Is there a gap in a qutrit chain with the moves 01 ↔ 10, 02 ↔ 11 ↔ 20 and 12 ↔ 21?

Each site of an infinite chain has the states |0⟩, |1⟩, |2⟩, and H = Σhᵢ, where hᵢ acts on 2 consecutive sites as P₁ + P₂ + P₃ + P₄, with orthogonal projectors on
P₁: |01⟩ − 2|10⟩
P₂: |02⟩ − 2|11⟩ + 2|20⟩
P₃: 2|12⟩ + |21⟩
P₄: |22⟩
Bound Δ, the infimum of the positive spectrum over all finite defects and domain walls between zero-energy states.

All bounds are rounded outwards (lower ones down, upper ones up). The percentage width comes from the printed bounds, as does the percentage after “at least”, which is rounded down.

The moves conserve the count N(1) + 2N(2). Up to period 3, the repeating pattern on which no term acts is 0.

Upper bounds. H maps a finite defect in such patterns only to other shapes and positions of it, and any positive level among these is at least Δ (z is the Bloch phase per step, tried at ±1). A search of hundreds of defects for low levels gave these examples:
- …000 1 000… only hops, in steps of 1. On it 5H = 5 − 2z − 2z⁻¹. At z = 1 this is 1/5.
- …000 2 000… reaches more than 1000 shapes. Keeping 3, 10, 40, 200, 1000 of them, always adding the narrowest neighbour (widths up to 3, 10, 40, 200, 1000), and minimizing ⟨H²⟩/⟨H⟩, which ignores zero modes, gives Δ ≤ 0.0750495, 0.0750495, 0.0750495, 0.0750495, 0.0750495, the last at z = −1.

On 3 sites, h₁+h₂ splits the strings on which it acts into connected classes:
001 010 100: [[1,−2,0], [−2,5,−2], [0,−2,4]]/5, eigenvalues 0, 3/5, 7/5
002 011 020 101 110 200: [[5,−10,10,0,0,0], [−10,29,−20,−18,0,0], [10,−20,25,0,−10,10], [0,−18,0,45,−18,0], [0,0,−10,−18,56,−20], [0,0,10,0,−20,20]]/45, characteristic polynomial x²(2025x⁴ − 8100x³ + 10826x² − 5452x + 717), eigenvalues 0 (×2), 0.199, 0.889, 1.11, 1.80
012 021 102 111 120 201 210: [[45,18,−18,0,0,0,0], [18,14,0,−10,0,10,0], [−18,0,41,−10,10,0,0], [0,−10,−10,40,−20,−20,0], [0,0,10,−20,56,0,18], [0,10,0,−20,0,29,−18], [0,0,0,0,18,−18,45]]/45, characteristic polynomial x(5x − 3)(5x − 7)(2025x⁴ − 8100x³ + 10301x² − 4402x + 500), eigenvalues 0, 0.177, 0.514, 3/5, 7/5, …
022 112 121 202 211 220: [[50,−10,0,10,0,0], [−10,56,18,−20,0,0], [0,18,45,0,18,0], [10,−20,0,25,−10,10], [0,0,18,−10,29,−20], [0,0,0,10,−20,65]]/45, characteristic polynomial 2025x⁶ − 12150x⁵ + 27926x⁴ − 30704x³ + 16317x² − 3626x + 196, eigenvalues 0.0773, 0.426, 0.832, 1.17, …
122 212 221: [[9,2,0], [2,5,2], [0,2,6]]/5, eigenvalues 3/5, 7/5, 2
222: 2

Lower bounds. Let εₘ be the least nonzero level of m consecutive terms with open ends. Terms more than 1 apart commute, so their products are ≥ 0, and ‖h‖ ≤ 1. Squaring the block and adding its translates, as Knabe did, then gives Δ ≥ (mεₘ − 1)/(m − 1), which no length below makes positive. More flexibly, a semidefinite program makes Σᵢⱼhᵢhⱼ/(m − |i − j|) − γΣhᵢ/m + Y⊗1 − 1⊗Y ≥ 0 on the block, where Y acts on the excited states of m − 1 terms, within each class of strings that they connect. Over all translates Y cancels and only distant products are missing, so H² ≥ γH and Δ ≥ γ.
m | largest matrix | εₘ ≥ | in the class of | unknowns in Y | γ | seconds
2 | 7 | 0.0772 | 022 | 4 | fails (≈ −0.80) | 0.03
3 | 19 | 0.0604 | 0022 | 62 | 0.0179 | 0.06
4 | 51 | 0.0553 | 00022 | 554 | 0.0750493 | 0.3
5 | 141 | 0.0535 | 000022 | – | not run | 0.06

What mattered at m = 4. Each version of that inequality is limited by a worst block state (uncertified), whose products at distance 0, 1, … add up to about the best γ, in units of its energy. With Y = 0 it has 2, 8, 50, 40% of its energy on successive terms, whereas Y forces equal shares.
version | % of its energy in the leading parts of h | products by distance | γ
Y = 0 | P₂: 49, P₃: 28, P₄: 18, P₁: 5 | 1.000, −1.293, 0.062, 0.001 | none
no products beyond distance 1 | P₁: 55, P₂: 45 | 1.000, −1.132 | none
full | P₂: 66, P₁: 34 | 1.0000, −1.0344, 0.1094, ≈0 | 0.0750493

So 0.0750493 ≤ Δ ≤ 0.0750495, a width of under 0.001% of the upper bound. The level ε₅ ≤ 0.0536, with 1, 3, 11, 49, 36% of its energy on successive terms, lies at least 28% below Δ: the ends put it inside the bulk gap.